Eight neutrons in the 0i13/2 shell with an attraction in J = 10 pairs alone: bounds on the lowest I = 2 level

Eight neutrons occupy one j = 13/2 orbit, a finite basis of 14 states. In MeV,
H = −n₁₀,
where n_J counts the pairs of angular momentum J = 0, 2, …, 12. The lowest level thus has as many J = 10 pairs as its quantum numbers permit. Bound E, the lowest of the seven levels with total spin I = 2.

Bounds are rounded outwards (lower ones down, upper ones up), and the certificate's collected terms down. Gaps and percentages come from the printed numbers.

⟨H⟩ depends only on the mean n_J ≥ 0, so minimizing it under any conditions that every state obeys bounds E from below. There are 8·7/2 = 28 pairs, so E ≥ 28·(−1) = −28. Written as a sum over pairs, I² fixes X = 6 n₂ + 20 n₄ + 42 n₆ + 72 n₈ + 110 n₁₀ + 156 n₁₂ at I(I + 1) + 8·6·j(j + 1) = 6 + 2340 = 2346. These sum rules give −21.33, at n₀ = 367/55 and n₁₀ ≈ 21.33.

The square of the rank-k multipole operator (k = 2, …, 13) can't be negative. Recoupled into pairs, it is G_k = 8 + 2 Σ R_k(J) n_J ≥ 0, with R_k(J) = −14{13/2 13/2 J; 13/2 13/2 k} (a 6j symbol). The six holes form pairs too. In a channel of w = 2J + 1 states, reordering the operators counts h_J = n_J + w(1 − 2·8/14) ≥ 0 of them, so n₀ ≥ 1/7, n₂ ≥ 5/7, n₄ ≥ 9/7, n₆ ≥ 13/7, n₈ ≥ 17/7, n₁₀ ≥ 3 and n₁₂ ≥ 25/7. With v particles unpaired (the seniority), the quasi-spin Casimir gives n₀ = (8 − v)(8 − v)/28. The levels divide into 1 with v = 2, 3 with v = 4 and 3 with v = 6, so n₀ ≤ 9/7.

Of these 20 inequalities the minimum violates eleven. Each step imposes the violated one that raises the bound most. Only the closest runners-up are named, and bounds come from the unrounded minima.
1. Imposing n₁₂ ≥ 25/7 gives E ≥ −16.27, at n₀ ≈ 8.17, n₁₀ ≈ 16.26 and n₁₂ = 25/7. In its place, G₇ (which was −20) would give −18.66, G₃ (which was −15) would give −19.49 and n₈ ≥ 17/7 would give −19.74.
2. G₃ = 8 − (48620 n₀ + 31603 n₂ + 2105 n₄ − 19994 n₆ − 16654 n₈ + 10725 n₁₀ + 17303 n₁₂)/24310 is −18 there. Imposing G₃ ≥ 0 gives E ≥ −14.02, at n₄ ≈ 8.63, n₆ ≈ 1.79, n₁₀ ≈ 14.01 and n₁₂ = 25/7. In its place, n₈ ≥ 17/7 would give −14.68, G₁₃ (which was −8.3) would give −15.13 and n₆ ≥ 13/7 would give −15.56.
3. Imposing n₈ ≥ 17/7 gives E ≥ −13.12, at n₂ ≈ 0.466, n₄ ≈ 8.42, n₈ = 17/7, n₁₀ ≈ 13.12 and n₁₂ = 25/7. In its place, G₇ (which was −1.5) would give −13.69.
4. Imposing n₆ ≥ 13/7 gives E ≥ −12.89, at n₂ ≈ 1.924, n₄ ≈ 5.329, n₆ = 13/7, n₈ = 17/7, n₁₀ ≈ 12.890 and n₁₂ = 25/7. In its place, G₉ (which was −4.8) would give −12.92.
5. G₈ = 8 + (41990 n₀ − 17119 n₂ + 7885 n₄ − 3489 n₆ + 4401 n₈ − 14675 n₁₀ − 1703 n₁₂)/20995 is −0.666 there. Imposing G₈ ≥ 0 gives E ≥ −12.89, at n₀ ≈ 0.189, n₂ ≈ 1.63, n₄ ≈ 5.44, n₆ = 13/7, n₈ = 17/7, n₁₀ ≈ 12.89 and n₁₂ = 25/7. In its place, n₀ ≥ 1/7 would give −12.89.
6. G₉ = 8 − (193154 n₀ − 96577 n₂ + 74727 n₄ − 68471 n₆ + 59179 n₈ + 38051 n₁₀ + 2171 n₁₂)/96577 is −0.29 there. Imposing G₉ ≥ 0 gives E ≥ −12.86, at n₀ ≈ 0.275, n₂ ≈ 1.67, n₄ ≈ 5.12, n₆ ≈ 2.08, n₈ = 17/7, n₁₀ ≈ 12.86 and n₁₂ = 25/7.
Now all 20 hold, and n₆ ≥ 13/7 is no longer tight. For a certificate, subtract the conditions with rounded multipliers, collect terms, and give all 28 pairs the lowest coefficient:
H ≥ H − 1.363 h₁₂ − 0.1383 G₃ − 0.3931 h₈ − 0.122 G₈ − 0.1013 G₉ + 0.009537 (X − 2346)
≥ −19.4441 + 0.2352 n₀ + 0.2351 n₂ + 0.2352 n₄ + 0.2352 n₆ + 0.2353 n₈ + 0.2352 n₁₀ + 0.2353 n₁₂
≥ −19.4441 + 28·0.2351 ≥ −12.87. The unrounded certificate, which isn't printed, proves the stronger −12.86.
Leaving out one group at a time, the linear program falls to −13.31 without the odd-rank G_k, to −13.10 without the hole pairs and to −12.89 without the even-rank G_k, and can spare seniority.

Trial states in this sector bound E from above. The one of seniority 2, with n_J ≈ 1.29, 2.25, 3.04, 3.87, 4.51, 5.43, 7.61, gives E ≤ −5.43. One of greatest G₂, with n_J ≈ 1.04, 2.02, 3.86, 4.10, 4.10, 4.77, 8.11, gives E ≤ −4.77. The best I = 2 vector in 146 determinants (50 ms), with n_J ≈ 0.24, 1.68, 3.42, 4.05, 4.71, 8.91, 4.98, gives E ≤ −8.91. The best vector's excess of 3.96 MeV over −12.87 comes from the certificate's terms (multiplier times value in the unrounded state), led by 1.363·1.41 for h₁₂ (49%), 0.3931·2.29 for h₈ (23%), 0.1383·4.12 for G₃ (14%), 0.1013·2.91 for G₉ (7%) and 0.122·2.08 for G₈ (6%). The other 1% is rounding and smaller terms.

For O of the form a†a†a† (T1) or a†a†a (T2), the three-body terms of O†O + OO† ≥ 0 cancel, which leaves 34 matrix conditions on the n_J, of size ≤ 7. Step 6 violates 24, above all T2 at rank 11/2. That one implies −120 n₀ + 7 n₂ + 5 n₄ + 77 n₆ + 84 n₈ − 50 n₁₀ − 17 n₁₂ ≥ 0, where step 6 has −335, and this cut alone gives −11.51. With all 34, a minimum (uncertified) has n_J ≈ 0.28, 2.00, 3.32, 3.08, 4.75, 10.34, 4.22.
conditions | E ≥ | gap | time
sum rules | −21.33 | 507% | <1 ms
linear program | −12.86 | 161% | 2 ms
+ T1 | −11.57 | 109% | 20 ms
+ T2 | −10.35 | 59% | 50 ms
Gaps to the upper bound are shares of the 2.45 MeV of binding below −6.46, the mean energy of all states. So −10.35 ≤ E ≤ −8.91 MeV, with the lower bound from the T2 row, whose own certificate isn't printed.

Adding ⟨H⟩ ≤ −8.91 and extremizing each n_J encloses its mean in the true lowest state.
J | linear program | + T1, T2
0 | 0.14 to 1.29 | 0.14 to 1.29
2 | 0.71 to 4.16 | 0.86 to 2.97
4 | 1.28 to 6.97 | 1.52 to 5.26
6 | 1.85 to 7.29 | 2.43 to 5.30
8 | 2.42 to 8.42 | 3.13 to 6.79
10 | 8.91 to 12.86 | 8.91 to 10.35
12 | 3.57 to 6.18 | 4.15 to 5.63
An average state has n₁₀ = 84/13, so the lowest one has at least 1.3 times as many J = 10 pairs.